Quantum Max Cut on a graph with 9 vertices and 16 edges

On 9 qubits, hᵢⱼ = (1 − SWAPᵢⱼ)/2 projects on a singlet. Bound the top eigenvalue λ of Σ hᵢⱼ over the 16 edges 1–2, 1–3, 1–7, 2–3, 2–5, 3–4, 4–5, 4–7, 4–8, 4–9, 5–6, 6–7, 6–8, 6–9, 7–8, 8–9.

Bounds are rounded outwards (lower ones down, upper ones up). Percentages come from the printed bounds, and the share of λ that the matching achieves is rounded down.

Any state's score bounds λ from below. A maximum cut, {1,2,4,6,8} | {3,5,7,9}, misses 1–2, 4–8, 6–8, and scores 13/2 as a product state. Singlets on the matching 1–3, 4–9, 5–6, 7–8 leave 1/4 on the other edges, and score 4 + 12/4 = 7.

From above, a star of d edges has Σh ≤ (d+1)/2, so the positive parts of 2⟨h⟩ − 1 form a fractional matching. Its dual, yᵢ + yⱼ ≥ 1 with y = 1/2 on every vertex, gives λ ≤ (16 + 4.5)/2 = 10.25.

Squares of Hermitian operators are nonnegative, and expand by h² = h and {hᵢⱼ, hᵢₖ} = (hᵢⱼ + hᵢₖ − hⱼₖ)/2.
  (6 − 3(h₃₄ + h₄₉) − (h₄₅ + h₄₇) − 2h₄₈)² = 36 − 16.5(h₃₄ + h₄₉) − 6.5(h₄₅ + h₄₇) − 12h₄₈ − 1.5(h₃₅ + h₃₇ + h₅₉ + h₇₉) − 3(h₃₈ + h₈₉) − 4.5h₃₉ − 0.5h₅₇ − (h₅₈ + h₇₈), weight 8
  (10 − 5h₃₄ − 2(h₄₅ + h₄₇) − 4(h₄₈ + h₄₉))² = 100 − 45h₃₄ − 21(h₄₅ + h₄₇) − 38(h₄₈ + h₄₉) − 5(h₃₅ + h₃₇) − 10(h₃₈ + h₃₉) − 2h₅₇ − 4(h₅₈ + h₅₉ + h₇₈ + h₇₉) − 8h₈₉, weight 3
  (6 − 4h₂₅ − 2h₄₅ − 3h₅₆)² = 36 − 22h₂₅ − 13h₄₅ − 18h₅₆ − 4h₂₄ − 6h₂₆ − 3h₄₆, weight 12
  (5 − 2(h₅₆ + h₆₇) − h₆₈ − 3h₆₉)² = 25 − 10(h₅₆ + h₆₇) − 5.5h₆₈ − 13.5h₆₉ − 2h₅₇ − (h₅₈ + h₇₈) − 3(h₅₉ + h₇₉) − 1.5h₈₉, weight 5
  (7 − 4h₁₇ − 2h₄₇ − 3(h₆₇ + h₇₈))² = 49 − 24h₁₇ − 14h₄₇ − 19.5(h₆₇ + h₇₈) − 4h₁₄ − 6(h₁₆ + h₁₈) − 3(h₄₆ + h₄₈) − 4.5h₆₈, weight 5
  (8 − 4(h₁₇ + h₇₈) − 2h₄₇ − 3h₆₇)² = 64 − 30(h₁₇ + h₇₈) − 17h₄₇ − 24h₆₇ − 4(h₁₄ + h₄₈) − 6(h₁₆ + h₆₈) − 8h₁₈ − 3h₄₆, weight 5
  (3 − 2(h₁₂ + h₁₃ + h₂₃))² = 9 − 6(h₁₂ + h₁₃ + h₂₃), weight 45
  (3 − 2(h₄₈ + h₄₉ + h₈₉))² = 9 − 6(h₄₈ + h₄₉ + h₈₉), weight 4
  (3 − 2(h₆₈ + h₆₉ + h₈₉))² = 9 − 6(h₆₈ + h₆₉ + h₈₉), weight 32
The weighted sum is ≥ 0, with constant 8×36 + 3×100 + 12×36 + 5×25 + 5×49 + 5×64 + 45×9 + 4×9 + 32×9 = 2439. Dropping non-edges, each coefficient of −h should reach 270:
  1–2: 45×6 = 270
  1–3: 45×6 = 270
  1–7: 5×24 + 5×30 = 270
  2–3: 45×6 = 270
  2–5: 12×22 = 264, short by 6
  3–4: 8×16.5 + 3×45 = 267, short by 3
  4–5: 8×6.5 + 3×21 + 12×13 = 271
  4–7: 8×6.5 + 3×21 + 5×14 + 5×17 = 270
  4–8: 8×12 + 3×38 + 5×3 + 5×4 + 4×6 = 269, short by 1
  4–9: 8×16.5 + 3×38 + 4×6 = 270
  5–6: 12×18 + 5×10 = 266, short by 4
  6–7: 5×10 + 5×19.5 + 5×24 = 267.5, short by 2.5
  6–8: 5×5.5 + 5×4.5 + 5×6 + 32×6 = 272
  6–9: 5×13.5 + 32×6 = 259.5, short by 10.5
  7–8: 8×1 + 3×4 + 5×1 + 5×19.5 + 5×30 = 272.5
  8–9: 8×3 + 3×8 + 5×1.5 + 4×6 + 32×6 = 271.5
Since h ≤ 1, λ ≤ (2439 + 27)/270 < 9.1334.

Diagonalization certifies 8.43951 ≤ λ ≤ 8.43952. Measured from the lower end, the stars are 21% off and these squares 8.2%. At level k of a hierarchy, a semidefinite program finds the best sum of squares of degree-k polynomials in Paulis or swaps:
  Pauli level 1 (36 moments): λ ≤ 12.0384, 43% off
  swap level 1 (414 moments, 0.1 s): λ ≤ 8.6556, 2.6% off
  Pauli level 2 (414 moments, 0.2 s): λ ≤ 8.5689, 1.5% off
  swap level 1 plus products of two edges (1520 moments, 3 s): λ ≤ 8.43952, <0.001% off

Uncertified ⟨h⟩ at swap level 1 (in brackets, the top eigenstate): 0.29 (0.18) on 1–2, 0.54 (0.48) on 1–3, 0.76 (0.75) on 1–7, 0.62 (0.72) on 2–3, 0.74 (0.73) on 2–5, 0.66 (0.64) on 3–4, 0.55 (0.60) on 4–5, 0.45 (0.50) on 4–7, 0.37 (0.27) on 4–8, 0.59 (0.61) on 4–9, 0.63 (0.59) on 5–6, 0.50 (0.52) on 6–7, 0.33 (0.24) on 6–8, 0.68 (0.75) on 6–9, 0.52 (0.50) on 7–8, 0.44 (0.38) on 8–9. The relaxation puts 12.187 on the 36 pairs within {1…9}, where a total spin ≥ 1/2 allows (9 − 1)(9 + 3)/8 = 12. That constraint alone gives 8.6132, closing 20% of the gap.

Total spin 9/2 scores 0. For each lower total spin S, the top eigenvalue, and its bound from swap level 1 with ⟨hS²⟩ = S(S+1)⟨h⟩ imposed:
  S = 7/2, irrep [8,1], dimension 9 − 1 = 8: 3.434; bound 3.435
  S = 5/2, irrep [7,2], dimension 36 − 9 = 27: 5.865; bound 5.950
  S = 3/2, irrep [6,3], dimension 84 − 36 = 48: 7.585; bound 7.712
  S = 1/2, irrep [5,4], dimension 126 − 84 = 42: 8.440; bound 8.597
Only S = 1/2 has a bound reaching λ.

By the printed squares alone, the matching achieves 7/9.1334 ≥ 76.6% of λ.